Young-diagram inequalities for an SU(3) strip with five sites, two triangles and one pendant site per cell

For each n ∈ ℤ, the sites aₙ, bₙ, cₙ, dₙ and fₙ have three states (colours), P swaps two sites, and

H = Σₙ [P(aₙ, bₙ) + P(aₙ, cₙ) + P(fₙ, aₙ₊₁) + P(aₙ, dₙ) + P(dₙ, aₙ₊₁) + P(cₙ, dₙ) + P(dₙ, fₙ)].

Bound the ground-state energy per cell, e, in exact rationals.

Bounds and percentage ranges are rounded outwards (lower ends down, upper ends up), but values after ≈ are rounded to the nearest. The gap and percentages come from the printed bounds.

Averaged over n, let x = ⟨P(aₙ, bₙ)⟩, y = ⟨P(aₙ, cₙ) + P(fₙ, aₙ₊₁)⟩/2, z = ⟨P(aₙ, dₙ) + P(dₙ, aₙ₊₁)⟩/2 and u = ⟨P(cₙ, dₙ) + P(dₙ, fₙ)⟩/2, so that e = x + 2y + 2z + 2u. A block here is two groups of sites, with one coupling inside each and one between them. The sum P(A) of all swaps in a group equals Σ(column − row) over the boxes of its Young diagram, which has at most three rows and is written by row lengths. The swaps across are P(A; B) = P(A ∪ B) − P(A) − P(B), and α⊗β → γ gives the diagrams of A, B and A ∪ B. A block's lowest level, averaged over its images under the lattice's symmetries, is a linear inequality on the means, and a linear program combines these.

Single bonds give x ≥ −1, y ≥ −1, z ≥ −1 and u ≥ −1, so e ≥ −1 − 2 − 2 − 2 = −7. Such blocks of three gain nothing in x, y, z and u alone.

Blocks of four sites:
- P(f₁, b₂, c₂; a₂) is least for [21]⊗[1] → [211], at −2 − 0 = −2, so x + 2y ≥ −2 (the last optimum had −3).
- P(d₁, b₂, d₂; a₂) is least for [21]⊗[1] → [211], at −2 − 0 = −2, so x + 2z ≥ −2 (was −3).
- P(d₁, f₁, c₂; a₂) is least for [21]⊗[1] → [211], at −2 − 0 = −2, so 2y + z ≥ −2 (was −3).
- P(c₁, f₁, a₂; d₁) is least for [21]⊗[1] → [211], at −2 − 0 = −2, so z + 2u ≥ −2 (was −3).
Then e = (2/3)(x + 2y) + (1/3)(x + 2z) + (1/3)(2y + z) + (z + 2u) ≥ −4/3 − 2/3 − 2/3 − 2 = −14/3 ≈ −4.6667. An optimal point is x = −2/3, y = −2/3, z = −2/3, u = −2/3.

Blocks of five sites:
- P(a₁, c₁, f₁, a₂; d₁) is least for [22]⊗[1] → [221], at −2 − 0 = −2, tied with [31]⊗[1] → [311], so z + u ≥ −1 (was −4/3).
Then e = (x + 2y) + 2(z + u) ≥ −2 − 2 = −4. An optimal point is x = −1, y = −1/2, z = 0, u = −1. Such blocks of six gain nothing in x, y, z and u alone.

Bring in the uncoupled p = ⟨P(cₙ, fₙ)⟩, which must cancel in the end:
- P(d₁, f₁, b₂, c₂, d₂; a₂) is least for [32]⊗[1] → [321], at 0 − 2 = −2, tied with [41]⊗[1] → [411], so x + 2y + 2z ≥ −2.
- P(c₁, a₂; d₁, f₁) is least for [11]⊗[2] → [211], at −2 + 1 − 1 = −2, tied with [2]⊗[11] → [211] and [2]⊗[2] → [22], so y + z + u + p ≥ −2.
- 2P(c₁, f₁; d₁) − P(c₁, f₁) is least for [11]⊗[1] → [111], at 2(−3 + 1) − (−1) = −3, tied with [2]⊗[1] → [21], so 4u − p ≥ −3.
Then e = (1/5)x + (4/5)(x + 2y + 2z) + (2/5)(y + z + u + p) + (2/5)(4u − p) ≥ −1/5 − 8/5 − 4/5 − 6/5 = −19/5 = −3.8. An optimal point is x = −1, y = −1/2, z = 0, u = −9/10, p = −3/5.

All two-group blocks of up to six among seven consecutive sites (ordered a₁, b₁, c₁, d₁, f₁, a₂, …), with 19 unknowns, stay at −19/5. The uncoupled p was picked with hindsight, by trying subsets of the means in this program's certificate.

From above, take products of antisymmetrized blocks. A swap is −1 inside one, and between blocks its mean is the chance of equal colours. Periods of 1 and 2 cells were searched.
- Single sites, repeated every cell: give colour 1 to a₁, colour 2 to b₁, c₁, f₁ and colour 3 to d₁. Then x = 0, y = 0, z = 0 and u = 0, so e ≤ 0.
- Pairs, repeated every cell: antisymmetrize c₁d₁ in colours {1, 2} and f₁a₂ in colours {1, 3}; give colour 2 to b₁. Then x = 0, y = (−1 + 1/4)/2 = −3/8, z = 1/4 and u = (−1 + 1/4)/2 = −3/8, so e ≤ −1.
- Up to three sites, repeated every two cells: antisymmetrize c₁d₁f₁ in a singlet, a₂b₂c₂ in a singlet and d₂f₂a₃ in a singlet; give colour 1 to b₁. Then x = (1/3 − 1)/2 = −1/3, y = (2×1/3 − 2×1)/4 = −1/3, z = (3×1/3 − 1)/4 = 0 and u = (−3×1 + 1/3)/4 = −2/3, so e ≤ −7/3 ≈ −2.3333.

Numerically, weighted clusters of 9 sites certify e ≥ −3.364 (0.5 s for the best cluster tried), and a matrix-product state of bond dimension 32 certifies e ≤ −3.189 (2 s). The gap between the rational bounds −19/5 and −7/3 is 1.47, about 27% of the best upper bound's depth below the infinite-temperature energy of 7/3. By the numerical bounds, the rational lower bound's own error is 29 to 42% of that gap.

The matrix-product state has x = −0.494, y = −0.489, z = −0.151, u = −0.708 and p = −0.041 (uncertified). Its excess over −19/5, which includes its own error, is the sum of each inequality's slack times its multiplier:

inequality | slack | multiplier | product
x ≥ −1 | 0.506 | 1/5 | 0.101
x + 2y + 2z ≥ −2 | 0.226 | 4/5 | 0.181
y + z + u + p ≥ −2 | 0.611 | 2/5 | 0.244
4u − p ≥ −3 | 0.209 | 2/5 | 0.084

These products, from the rounded means, add up to 0.610.